Two spinless fermions on a ring with two barriers

Two spinless fermions (ħ = m = 1) move in the continuum on a ring of circumference 6, with −3 ≤ x ≤ 3, in the potential v(x) = χ[−1.5, −0.5] + 2χ[0.5, 1.5], where χ is 1 on its interval and 0 elsewhere. They have the Rydberg-dressed repulsion w(r) = 2/[1 + r⁶] along the chord r = (6/π)|sin(πΔx/6)|. E is the lowest level without flux. What does a flux Φ of half a quantum do?

Bounds, including those on w and one-particle levels, are rounded outwards (lower ones down, upper ones up). Tabulated gaps come from the printed numbers.

The lowest one-particle levels are:
Φ | orbital | free wavenumber | energy to first order in v | certified at least
0 | 1 | 0 | 0 + 0.500 | 0.254
0 | 2, 3 | ±(1/3)π | 0.548 + 0.500 ± 0.239 | 0.880, 1.110
0 | 4, 5 | ±(2/3)π | 2.193 + 0.500 ± 0.119 | 2.548, 2.972
½ | 1, 2 | ±(1/6)π | 0.137 + 0.500 ± 0.276 | 0.272, 0.730
½ | 3, 4 | ±(1/2)π | 1.234 + 0.500 ± 0.318 | 1.392, 2.061
Dropping w gives E ≥ 0.254 + 0.880 = 1.134, and w ≥ w(6/π) ≥ 0.040 raises that to 1.174.

A preliminary trial state gives E ≤ 1.31. Bazley's inequality w ≥ P[P(w + c)⁻¹P]⁻¹P − c holds for any projection P and shift c > 0. If P keeps the orbital products with energy under the cutoff 1.31 + c, all others stay at or above 1.31, and a finite matrix gives the bound. For the orbitals (1,2) alone, ⟨w⟩ ≈ 0.544 − 0.305 ≈ 0.239 would become 1/7.254 − 0.05 ≈ 0.088 at c = 0.05. The cutoff 1.36 keeps one state and gives 1.222. The final trial state's main configurations in the first eight orbitals have these uncertified weights.
orbitals | energy | in that matrix's lowest state | in the final trial state
(1,2) | 0.254 + 0.880 = 1.134 | 1.0000 | 0.9406
(1,3) | 0.254 + 1.110 = 1.364 | left out | 0.0435
(2,3) | 0.880 + 1.110 = 1.990 | left out | 0.0076
(3,4) | 1.110 + 2.548 = 3.658 | left out | 0.0033
(1,4) | 0.254 + 2.548 = 2.802 | left out | 0.0018
(2,5) | 0.880 + 2.972 = 3.852 | left out | 0.0016
(3,5) | 1.110 + 2.972 = 4.082 | left out | 0.0006
all others | – | under 0.0005 | 0.0010

Rayleigh–Ritz gives upper bounds, and gaps are relative to w's effect, 0.176.
c | cutoff | states | lower | upper | gap | time
0.05 | 1.36 | 1 | 1.22 | 1.38 | 91% | 40 ms
1 | 2.31 | 3 | 1.288 | 1.338 | 28% | 40 ms
3 | 4.31 | 9 | 1.3077 | 1.3121 | 2.5% | 40 ms
10 | 11.31 | 27 | 1.30978 | 1.30994 | 0.091% | 40 ms
30 | 31.31 | 83 | 1.309838 | 1.309902 | 0.036% | 50 ms
So 1.309838 ≤ E ≤ 1.309902. Even without w, the enclosures of the orbital energies would leave a gap of 4.4×10⁻⁵. The trial state has ⟨w⟩ ≈ 0.138 and largest natural occupations 0.996, 0.996, 0.004, 0.004.

The same method encloses the other state.
state | bound without w | main orbitals and weight | lower | upper | minus E
lowest level at Φ = ½ | 1.002 | (1,2), 97% | 1.200170 | 1.200243 | [−0.109732, −0.109595]
The flux lowers the ground state by between 0.109595 and 0.109732.

Other repulsions give:
w | ground state at Φ = 0 | at Φ = ½ | shift
0.2/[1 + r⁶] | [1.15729, 1.15735] | [1.02821, 1.02827] | [−0.12914, −0.12902]
0.5/[1 + r⁶] | [1.18837, 1.18843] | [1.06284, 1.06291] | [−0.12559, −0.12546]
1/[1 + r⁶] | [1.23383, 1.23389] | [1.11423, 1.11430] | [−0.11966, −0.11953]
3/[1 + r⁶] | [1.37409, 1.37417] | [1.27165, 1.27174] | [−0.10252, −0.10235]